The order of the low levels of two electrons on three charges 2/3 (isosceles triangle with apex angle 90°, R = 2 bohr)

Two electrons move in the continuum around fixed point charges: X(1) and X(3) are each a distance R from X(2), at an angle of 90°, where R = 2. In atomic units Ĥ = h₁ + h₂ + 1/r₁₂, with h = −∇²/2 − (2/3)/r_X(1) − (2/3)/r_X(2) − (2/3)/r_X(3). Energies omit the Coulomb energy among the centres, 2·(4/9)/2 + (4/9)/2.828 ≈ 0.602. The point group is C2v, with X(1) at (0, 1.41, −0.47), X(2) at (0, 0, 0.94) and X(3) at (0, −1.41, −0.47). Levels are numbered 1¹A₁, 2¹A₁, … in each sector. How much of their order can be proved?

Bounds are rounded outwards (lower ones down, upper ones up). Gaps come from the printed numbers.

The states of h below −0.094 are counted by the eigenvalues above 1 of its Birman–Schwinger kernel. Expanding that in 1518 Sturmians, with a bound on the rest, shows that eigenvalue number 31 is at most 0.949, so there are only 30: 13×a₁ + 7×b₂ + 7×b₁ + 3×a₂. Gaussian orbitals |i⟩ approximate those, and 4×a₁ + 2×b₂ + a₂ + 2×b₁ more allow for correlation. Bounds on their residuals prove h ≥ Σ eᵢ|i⟩⟨i| − 0.094(1 − P), where P projects on all 39. These are the main ones used below, with their radius about the centre of charge, their mean inverse distance from each kind of centre (which shows where they sit) and their e:

orbital | √⟨r²⟩ | ⟨1/r_X(1)⟩ | ⟨1/r_X(2)⟩ | e
1a₁ | 1.82 | 0.60 | 0.75 | −0.9096
1b₂ | 2.68 | 0.58 | 0.42 | −0.5523
2a₁ | 2.99 | 0.40 | 0.52 | −0.4642
1b₁ | 3.48 | 0.33 | 0.36 | −0.3985
3a₁ | 4.9 | 0.26 | 0.30 | −0.3273

Without repulsion a configuration has its bare energy, the sum of its e. A state with an electron outside P is only known to lie above −0.9096 − 0.094 = −1.0036, a ceiling on every bound from these orbitals. Bazley's projection restores part of the repulsion: by Cauchy–Schwarz, 1/r₁₂ is at least the operator that is (Q r₁₂ Q)⁻¹ on a set Q of configurations and 0 elsewhere, so that replacement lowers every level. Here Q holds all 1521 products, and the true Ĥ in the same space gives upper bounds (14 s). Each gap is relative to the level's distance below the one-electron ion at −0.909.

level | leading configuration (uncertified) | its bare energy | lower | upper | gap
1¹A₁ | (1a₁)² 89% | −0.9096 − 0.9096 = −1.8192 | −1.357 | −1.342 | 3.5%
1³B₂ | 1a₁ 1b₂ 94% | −0.9096 − 0.5523 = −1.4619 | −1.154 | −1.148 | 2.5%
1³A₁ | 1a₁ 2a₁ 87% | −0.9096 − 0.4642 = −1.3738 | −1.081 | −1.076 | 3.0%
1¹B₂ | 1a₁ 1b₂ 63% | −0.9096 − 0.5523 = −1.4619 | −1.063 | −1.052 | 7.7%
1³B₁ | 1a₁ 1b₁ 80% | −0.9096 − 0.3985 = −1.3081 | −1.044 | −1.040 | 3.1%
2¹A₁ | 1a₁ 2a₁ 54% | −0.9096 − 0.4642 = −1.3738 | −1.034 | −1.028 | 5.0%
2³A₁ | 1a₁ 3a₁ 80% | −0.9096 − 0.3273 = −1.2369 | −1.032 | −1.029 | 2.5%
1¹B₁ | 1a₁ 1b₁ 59% | −0.9096 − 0.3985 = −1.3081 | −1.023 | −1.018 | 4.6%
3¹A₁ | 1a₁ 3a₁ 56% | −0.9096 − 0.3273 = −1.2369 | −1.016 | −1.012 | 3.9%

The same calculation puts every other level at −1.004 or above, so exactly 5·1 + 4·3 = 17 states lie lower, counting each level's spin and spatial degeneracy. The proved order is 1¹A₁ < 1³B₂ < 1³A₁ < 1¹B₂ < 1³B₁ < {2¹A₁, 2³A₁} < 1¹B₁ < 3¹A₁, with overlapping enclosures in braces. Repulsion puts 1³A₁ below 1¹B₂, although 1a₁ 2a₁ starts 0.0881 above 1a₁ 1b₂.

Separate Temple–Lehmann bounds with correlated Gaussians narrow 1¹A₁ to [−1.34412118, −1.34411884], 1³B₂ to [−1.14963865, −1.14963072] and 1³A₁ to [−1.077734, −1.077597].

Where one configuration makes up at least half of both a triplet and a singlet of the same symmetry, the best of these enclosures test Hund's rule. The means are those of the pure configuration in each spin:

configuration | levels | ⟨r₁₂⟩ | ⟨1/r₁₂⟩ | singlet − triplet | lower level
1a₁ 1b₂ | 1³B₂, 1¹B₂ | 3.42, 2.53 | 0.337, 0.528 | [0.08663072, 0.09763865] | triplet
1a₁ 2a₁ | 1³A₁, 2¹A₁ | 3.54, 2.89 | 0.330, 0.469 | [0.043597, 0.049734] | triplet
1a₁ 1b₁ | 1³B₁, 1¹B₁ | 3.85, 3.40 | 0.304, 0.383 | [0.017, 0.026] | triplet
1a₁ 3a₁ | 2³A₁, 3¹A₁ | 4.89, 4.78 | 0.237, 0.290 | [0.013, 0.020] | triplet